H₄³⁺ as a butterfly: a lower bound from the local energy, built term by term

An electron moves around these fixed nuclei, with positions (x, y, z) in bohr:
  1: charge 1 at (0, 1.2, −0.54)
  2: charge 1 at (0, −1.2, −0.54)
  3: charge 1 at (1.8, 0, 0.54)
  4: charge 1 at (−1.8, 0, 0.54)
E is the ground-state energy. In atomic units, without the constant repulsion between the nuclei, H = −∇²/2 + V, where V is the sum over the nuclei of −(charge)/(distance from the nucleus). Write Δ for ∇².
A variational calculation with many Gaussians gives E ≈ −1.9608 (computed). The task is to prove a lower bound without a basis set.

Terms that are alike share a coefficient, and are written as sums:
  Σ is over all the nuclei
  Σ_A is over nuclei 1 and 2
  Σ_B is over nuclei 3 and 4
  Σ_K is over the pair (1, 2), 2.4 apart
  Σ_L is over the pairs (1, 3), (1, 4), (2, 3) and (2, 4), 2.4 apart
  Σ_T is over the triples (1, 2, 3) and (1, 2, 4)
Inside a sum, a, b and d are the electron's distances from the first, second and third nucleus. So |∇a| = 1 and Δa = 2/a, and c = ∇a·∇b is the cosine of the angle between the directions to the two nuclei. Also r² = x² + y² + z².

The local energy of φ = exp(−S) is
  W = Hφ/φ = V + ΔS/2 − |∇S|²/2.
For any state ψ, integration by parts gives ⟨ψ|H − W|ψ⟩ = ∫|∇ψ − ψ∇φ/φ|²/2 ≥ 0, so E ≥ inf W (Barta's inequality). Here S must be finite inside the region. It may have cusps, but no kink across a surface, which would add a delta function to W. W is concave in the coefficients of S, so optimizing them is a convex problem with one constraint for each configuration, and only a few constraints are active. Adding a multiple of f to S changes W at the rate Δf/2 − ∇S·∇f. It can raise the best bound by at most its coefficient times the sum of these rates, weighted by the active constraints' Lagrange multipliers. Limits are for ε → 0⁺. Where W diverges, the constraint is that its leading coefficient is not negative, and the rates are those of that coefficient. The rates use the printed coefficients. Multipliers and optimized values are only computed. The multipliers add up to 1, apart from those where W diverges, and negligible ones are left out. “Proved” means that W ≥ the bound was verified for all configurations by interval arithmetic on boxes, with 1/r as a coordinate far away, and with each pole bounded through its coefficient. Proved bounds are rounded down, and the gaps and their percentages come from the bounds and E as printed.

Start with S = α Σ_A(a) + β Σ_B(a), a product of orbitals on all the nuclei. W's poles at the nuclei must not be negative, so α ≥ 1 and β ≥ 1. But far away all the ∇a are parallel, so |∇S|² tends to at least 16, and the best bound is only −8. S needs each cusp only near its own nucleus.

Each new term comes from a scan of simple ones, with additive constants sized from the variational calculation. Every candidate in turn is added, with all the coefficients roughly optimized, and one is picked by how close its bound comes to the computed E, with a penalty for a long formula. The other candidates shown are sampled afterwards, favouring those that gain, but leaving out any that beat it or nearly tie. Pairs of the candidates shown are tried too, though some may be skipped. A pair is kept only if it looks clearly better than those tried that include the term picked and have no tiny coefficient. The search also tries dropping a term that it added earlier, or changing any additive constant in it. These tries are reported only when they are adopted.

Round 1. About 140 candidates are tried for a term γf, including these:
  f = Σ_A(ln(3 + a)), Δf = Σ_A(2/(a(3 + a)) − 1/(3 + a)²).
  f = ln(Σ(exp(−0.8a))), for which, with m for the sum, ∇m = Σ((−0.8 exp(−0.8a))∇a), Δm = Σ((0.64 − 1.6/a) exp(−0.8a)) and Δf = Δm/m − |∇m|²/m².
  f = Σ_L(ln(5 + (a − b)²)), Δf = Σ_L(4(a − b)/(a(5 + (a − b)²)) − 4(a − b)/(b(5 + (a − b)²)) + 4(1 − c)/(5 + (a − b)²) + 8(a − b)²(c − 1)/(5 + (a − b)²)²).
  f = Σ_A(ln(1 + a)), Δf = Σ_A(2/(a(1 + a)) − 1/(1 + a)²).
With all the coefficients optimized again:
  f | best γ | bound
  Σ_A(ln(3 + a)) | 11 | −3.65
  ln(Σ(exp(−0.8a))) | −1.7 | −2.05
  Σ_L(ln(5 + (a − b)²)) | −0.60 | −2.45
  Σ_A(ln(1 + a)) | 3.3 | −3.87
Keep ln(Σ(exp(−0.8a))), so that S = α Σ_A(a) + β Σ_B(a) + γ ln(Σ(exp(−0.8a))).
With γ = −1.7, β = 0.04 and α = 0.1, E ≥ −2.051 is proved, which leaves a gap of 0.090 to the computed E.
At the optimum, the active constraints are:
  (1) (0, 0, 0.3), 1.5 from nuclei 1 and 2: multiplier 0.53
  (2) (0, 1.75, −0.57), 0.55 from nucleus 1: multiplier 0.47

Round 2. About 130 candidates are tried for a term δf, including these:
  f = ln(0.5 Σ_A(exp(−a)) + Σ_B(exp(−a))).
  f = Σ_B(1/(2 + a²)), Δf = Σ_B(8a²/(2 + a²)³ − 6/(2 + a²)²).
  f = Σ_T(abd/(a + b + d)³).
One more from the sample is left out, because its weighted sum of rates is unreliable.
With all the coefficients optimized again:
  f | rates at (1), (2) | weighted sum | best δ | bound
  ln(0.5 Σ_A(exp(−a)) + Σ_B(exp(−a))) | −0.043, 0.15 | 0.048 | 0.68 | −2.013
  Σ_B(1/(2 + a²)) | −0.052, 0.13 | 0.034 | 0.58 | −2.033
  Σ_T(abd/(a + b + d)³) | −0.035, −0.0071 | −0.022 | −0.93 | −2.028
Keep ln(0.5 Σ_A(exp(−a)) + Σ_B(exp(−a))), so that S = α Σ_A(a) + β Σ_B(a) + γ ln(Σ(exp(−0.8a))) + δ ln(0.5 Σ_A(exp(−a)) + Σ_B(exp(−a))).
With δ = 0.68, γ = −2.67, β = 0.053 and α = 0.04, E ≥ −2.015 is proved, which leaves a gap of 0.054.
At the optimum, the active constraints are:
  (1) (0, 0, 0.4), 1.5 from nuclei 1 and 2: multiplier 0.39
  (2) (0, 1.6, −0.93), 0.56 from nucleus 1: multiplier 0.31
  (3) (1.3, 0, −0.5), 1.2 from nucleus 3: multiplier 0.26
  (4) (2.2, 0, 0.5), 0.40 from nucleus 3: multiplier 0.04

Round 3. About 120 candidates are tried for a term ηf, including these:
  f = Σ_K(1/(a² + b²)), Δf = Σ_K(−12/(a² + b²)² + 8a²/(a² + b²)³ + 8b²/(a² + b²)³ + 16abc/(a² + b²)³).
  f = Σ_L(ln(5 + (a − b)²)).
  f = y²/√(0.5 + r²), Δf = −7y²/((0.5 + r²)√(0.5 + r²)) + 3r²y²/((0.5 + r²)²√(0.5 + r²)) + 2/√(0.5 + r²).
  f = ln(Σ(1/(3 + a)²)), for which, with m for the sum, ∇m = Σ((−2/(3 + a)³)∇a), Δm = Σ(6/(3 + a)⁴ − 4/(a(3 + a)³)) and Δf = Δm/m − |∇m|²/m².
  f = Σ_K(ln(a² + b²)), Δf = Σ_K(12/(a² + b²) − 4a²/(a² + b²)² − 4b²/(a² + b²)² − 8abc/(a² + b²)²).
  f = Σ_L(ab/(0.3 + a + b)), Δf = Σ_L(2a/(b(0.3 + a + b)) + 2b/(a(0.3 + a + b)) + 2c/(0.3 + a + b) − 2a(2 + c)/(0.3 + a + b)² − 2b(2 + c)/(0.3 + a + b)² + 4ab(1 + c)/(0.3 + a + b)³).
  f = Σ_L(b/(1 + a)), Δf = Σ_L(2/(b(1 + a)) − 2b/(a(1 + a)²) − 2c/(1 + a)² + 2b/(1 + a)³).
With all the coefficients optimized again:
  f | rates at (1), (2), (3), (4) | weighted sum | best η | bound
  Σ_K(1/(a² + b²)) | −0.039, 0.12, 0.037, 0.066 | 0.034 | 0.047 | −2.012
  Σ_L(ln(5 + (a − b)²)) | 1.7, −0.68, 0.20, −1.9 | 0.43 | 0.043 | −1.997
  y²/√(0.5 + r²) | 1.2, −1.2, 0.64, 0.42 | 0.28 | 0.0069 | −2.012
  ln(Σ(1/(3 + a)²)) | −0.059, 0.16, 0.0019, −0.052 | 0.025 | 0.57 | −2.002
  Σ_K(ln(a² + b²)) | 0.51, −0.68, 0.11, −0.76 | −0.014 | no gain (meaning under about 1% of what is left to gain)
  Σ_L(ab/(0.3 + a + b)) | 0.28, −0.87, −0.0042, −0.099 | −0.17 | −0.074 | −2.004
  Σ_L(b/(1 + a)) | 1.1, −0.88, 0.35, 0.35 | 0.26 | 0.019 | −2.010
Keep Σ_L(ln(5 + (a − b)²)), so that S = α Σ_A(a) + β Σ_B(a) + γ ln(Σ(exp(−0.8a))) + δ ln(0.5 Σ_A(exp(−a)) + Σ_B(exp(−a))) + η Σ_L(ln(5 + (a − b)²)).
With η = 0.04, δ = 0.46, γ = −2.44, β = 0.018 and α = 0.045, E ≥ −1.999 is proved, which leaves a gap of 0.038.
At the optimum, the active constraints are:
  (1) (0, 1.68, −0.13), 0.63 from nucleus 1: multiplier 0.403
  (2) (1.35, 0, −0.39), 1.0 from nucleus 3: multiplier 0.38
  (3) (0, 0, 0.3), 1.5 from nuclei 1 and 2: multiplier 0.11
  (4) (0, 0, −1.1), 1.3 from nuclei 1 and 2: multiplier 0.1
  (5) (2.1, 0, 0.5), 0.30 from nucleus 3: multiplier 0.007

Round 4. About 120 candidates are tried for a term ζf, including these:
  f = Σ_K(1/(2 + ab)), Δf = Σ_K(−2a/(b(2 + ab)²) − 2b/(a(2 + ab)²) − 2c/(2 + ab)² + 2a²/(2 + ab)³ + 2b²/(2 + ab)³ + 4abc/(2 + ab)³).
  f = Σ_K(ln(0.5 + ab)), Δf = Σ_K(2a/(b(0.5 + ab)) + 2b/(a(0.5 + ab)) + 2c/(0.5 + ab) − a²/(0.5 + ab)² − b²/(0.5 + ab)² − 2abc/(0.5 + ab)²).
  f = Σ_A(ln(1 + a)).
  f = Σ_L(ab/(0.3 + a + b)).
  f = x²/√(5 + r²), Δf = −7x²/((5 + r²)√(5 + r²)) + 3r²x²/((5 + r²)²√(5 + r²)) + 2/√(5 + r²).
  f = Σ_T(abd/(a + b + d)³).
With all the coefficients optimized again:
  f | rates at (1), (2), (3), (4), (5) | weighted sum | best ζ | bound
  Σ_K(1/(2 + ab)) | 0.14, 0.023, −0.0095, −0.0087, 0.079 | 0.064 | 0.14 | −1.992
  Σ_K(ln(0.5 + ab)) | −0.63, −0.059, 0.12, 0.079, −0.72 | −0.26 | −0.014 | −1.994
  Σ_A(ln(1 + a)) | −0.29, −0.0032, 0.16, 0.17, −0.54 | −0.087 | −0.12 | −1.987
  Σ_L(ab/(0.3 + a + b)) | −0.63, 0.15, 0.38, 0.21, 1.2 | −0.13 | −0.025 | −1.995
  x²/√(5 + r²) | 0.36, −0.41, 0.44, 0.40, −1.7 | 0.066 | no gain
  Σ_T(abd/(a + b + d)³) | −0.0079, −0.014, −0.036, −0.021, 0.038 | −0.014 | −0.73 | −1.990
Keep Σ_A(ln(1 + a)), so that S = α Σ_A(a) + β Σ_B(a) + γ ln(Σ(exp(−0.8a))) + δ ln(0.5 Σ_A(exp(−a)) + Σ_B(exp(−a))) + η Σ_L(ln(5 + (a − b)²)) + ζ Σ_A(ln(1 + a)).
With ζ = −0.12, η = 0.04, δ = 0.49, γ = −2.54, β = 0.012 and α = 0.081, E ≥ −1.989 is proved, which leaves a gap of 0.028.
At the optimum, the active constraints are:
  (1) (1.58, 0, −0.5), 1.1 from nucleus 3: multiplier 0.42
  (2) (0, 1.59, 0.16), 0.80 from nucleus 1: multiplier 0.4
  (3) (0, 0, 0.1), 1.4 from nuclei 1 and 2: multiplier 0.14
  (4) (0, 1.66, −0.46), 0.47 from nucleus 1: multiplier 0.03
  (5) (0, 0, −1), 1.3 from nuclei 1 and 2: multiplier 0.01
  (6) (ε, 1.2, −0.54), on nucleus 1: εW → α − 0.557γ − 0.691δ − 0.892η + ζ − 1 (to three digits), multiplier 0.15

Round 5. About 120 candidates are tried for a term κf, including these:
  f = Σ_K(1/(2 + ab)).
  f = Σ_L(1/(a + b)), Δf = Σ_L(−2/(a(a + b)²) − 2/(b(a + b)²) + 4(1 + c)/(a + b)³).
  f = Σ_B(√(5 + a²)), Δf = Σ_B(3/√(5 + a²) − a²/((5 + a²)√(5 + a²))).
  f = Σ_K(1/(a² + b²)).
  f = Σ_B(ln(3 + a)), Δf = Σ_B(2/(a(3 + a)) − 1/(3 + a)²).
With all the coefficients optimized again:
  f | rates at (1), (2), (3), (4), (5), (6) | weighted sum | best κ | bound
  Σ_K(1/(2 + ab)) | 0.045, 0.14, −0.039, 0.075, −0.027, −0.60 | −0.019 | −0.045 | −1.9866
  Σ_L(1/(a + b)) | 0.11, 0.25, −0.25, 0.32, 0.061, −0.34 | 0.070 | 0.082 | −1.9831
  Σ_B(√(5 + a²)) | −0.095, −0.038, 1.0, −0.68, 0.076, 0 | 0.065 | 0.097 | −1.9827
  Σ_K(1/(a² + b²)) | 0.056, 0.10, −0.25, 0.13, −0.33, 0 | 0.029 | no gain
  Σ_B(ln(3 + a)) | −0.017, −0.078, 0.21, −0.22, −0.052, 0 | −0.016 | −0.54 | −1.9818
Keep Σ_B(ln(3 + a)), so that S = α Σ_A(a) + β Σ_B(a) + γ ln(Σ(exp(−0.8a))) + δ ln(0.5 Σ_A(exp(−a)) + Σ_B(exp(−a))) + η Σ_L(ln(5 + (a − b)²)) + ζ Σ_A(ln(1 + a)) + κ Σ_B(ln(3 + a)).
With κ = −0.54, ζ = −0.175, η = 0.05, δ = 0.4, γ = −2.521, β = 0.095 and α = 0.092, E ≥ −1.983 is proved, which leaves a gap of 0.022.

In all, S = 0.092 Σ_A(a) + 0.095 Σ_B(a) − 2.521 ln(Σ(exp(−0.8a))) + 0.4 ln(0.5 Σ_A(exp(−a)) + Σ_B(exp(−a))) + 0.05 Σ_L(ln(5 + (a − b)²)) − 0.175 Σ_A(ln(1 + a)) − 0.54 Σ_B(ln(3 + a))
gives E ≥ −1.983. The gap is 1.1% of the binding energy, −E.